Ground-state positivity for six Pauli strings on two qubits

Each site has a spin ½ with Pauli matrices X, Y, Z, and a string is a product of these. Without a trial state, bound ⟨O⟩ from below in every ground state, for
  (a) H = −Z₁ + Z₁X₂ + Y₁X₂ + X₁Z₂ + Z₁Z₂ − Z₁Y₂
    O = −Z₁Z₂
  (b) H = −Z₁ − 2Z₁X₂ + Y₁X₂ + X₁Z₂ − Z₁Z₂ − 2Z₁Y₂
    O = Z₁Y₂

Lower bounds are rounded down. Percentages come from the rounded numbers as printed.

(a) No operator A can lower a ground state's energy E₀, so ⟨A†[H, A]⟩ = ⟨A†(H − E₀)A⟩ ≥ 0. Write Re for the Hermitian part. Squares have nonnegative means in any state. A commutator with H has mean 0 in any eigenstate. Take
  A₁ = 6Y₂ + 8iZ₁X₂ + 3iY₁Z₂ + 6Z₁
    [H, A₁] = −6X₁Z₂ + 12iZ₁Z₂ − 10X₁ − 10Y₂ − 6Z₁ − 12iZ₁X₂ − 16Z₂
    Re(A₁†[H, A₁]) = −192 + 18Z₁ − 72Z₁X₂ − 18X₁Z₂ + 32Z₁Y₂ − 50Y₁X₂ − 218Z₁Z₂ − 24X₁Y₂
  A₂ = 10X₁ − 3iY₁Z₂ − 7iY₁X₂ + 5iZ₁X₂ + 4iY₁Y₂
    A₂†A₂ = 199 + 60Z₁Z₂ + 140Z₁X₂ + 100Y₁X₂ − 80Z₁Y₂ + 30X₁Y₂ + 40X₁Z₂
  i[H, Y₂]/2 = −Z₁Z₂ − Y₁Z₂ + X₁X₂ + Z₁X₂, whose mean is 0
  i[H, Y₁]/2 = −X₁ + X₁X₂ − Z₁Z₂ + X₁Z₂ − X₁Y₂, whose mean is 0
  i[H, X₂]/2 = −X₁Y₂ − Z₁Y₂ − Z₁Z₂, whose mean is 0
Let W = 2Re(A₁†[H, A₁]) + A₂†A₂ + 2(i[H, Y₂]/2) − 2(i[H, Y₁]/2) − 16(i[H, X₂]/2), and compare it with O term by term:
operator | coefficient in W | in 360·O
Z₁Z₂ | 2·(−218) + 60 + 2·(−1) − 2·(−1) − 16·(−1) = −360 | −360
Z₁ | 2·18 = 36 | 0
Z₁X₂ | 2·(−72) + 140 + 2 = −2 | 0
X₁Z₂ | 2·(−18) + 40 − 2 = 2 | 0
Z₁Y₂ | 2·32 − 80 − 16·(−1) = 0 | 0
Y₁X₂ | 2·(−50) + 100 = 0 | 0
X₁Y₂ | 2·(−24) + 30 − 2·(−1) − 16·(−1) = 0 | 0
Y₁Z₂ | 2·(−1) = −2 | 0
X₁X₂ | 2 − 2 = 0 | 0
X₁ | −2·(−1) = 2 | 0
1 | 2·(−192) + 199 = −185 | 0
So 360·O = W + 185 − 36Z₁ + 2Z₁X₂ − 2X₁Z₂ + 2Y₁Z₂ − 2X₁. As ⟨W⟩ ≥ 0 and no string's mean exceeds 1 in size, ⟨O⟩ ≥ (185 − 36 − 2 − 2 − 2 − 2)/360 = 47/120 ≥ 0.3916.

Numerically (uncertified) the mean is 0.652, of which the bound proves 60%.

(b) Take
  A₁ = 3Z₂ + 2iZ₁X₂ − 2iZ₁Y₂
    [H, A₁] = 4X₂ + 4Y₂ + 12iZ₁Y₂ − 16Z₂ − 6iY₁Y₂ − 4X₁ − 12iZ₁X₂
    Re(A₁†[H, A₁]) = −96 + 68Z₁X₂ − 26Y₁X₂ − 24X₁Z₂ + 8Y₁Y₂ + 16Z₁Z₂ + 68Z₁Y₂
  A₂ = Y₁ − 4iX₁Y₂ + 5iX₁X₂ + 7X₂ − 8iZ₁Z₂ + 2iX₁Z₂
    A₂†A₂ = 159 − 120Z₁Y₂ + 10Z₁X₂ + 78Y₁X₂ + 72X₁Z₂ + 4Z₁Z₂ + 80Y₁Y₂ + 28X₁Y₂
  i[H, Z₂]/2 = −2Z₁Y₂ + Y₁Y₂ + 2Z₁X₂, whose mean is 0
  i[H, X₂]/2 = −X₁Y₂ + Z₁Y₂ − 2Z₁Z₂, whose mean is 0
Let W = 3Re(A₁†[H, A₁]) + A₂†A₂ − 105(i[H, Z₂]/2) + 26(i[H, X₂]/2):
operator | in W | in 320·O
Z₁Y₂ | 3·68 − 120 − 105·(−2) + 26 = 320 | 320
Z₁X₂ | 3·68 + 10 − 105·2 = 4 | 0
Y₁X₂ | 3·(−26) + 78 = 0 | 0
X₁Z₂ | 3·(−24) + 72 = 0 | 0
Y₁Y₂ | 3·8 + 80 − 105 = −1 | 0
Z₁Z₂ | 3·16 + 4 + 26·(−2) = 0 | 0
X₁Y₂ | 28 + 26·(−1) = 2 | 0
1 | 3·(−96) + 159 = −129 | 0
So 320·O = W + 129 − 4Z₁X₂ + Y₁Y₂ − 2X₁Y₂. Thus ⟨O⟩ ≥ (129 − 4 − 1 − 2)/320 = 61/160 ≥ 0.3812.

Numerically the mean is 0.556, of which the bound proves 69%.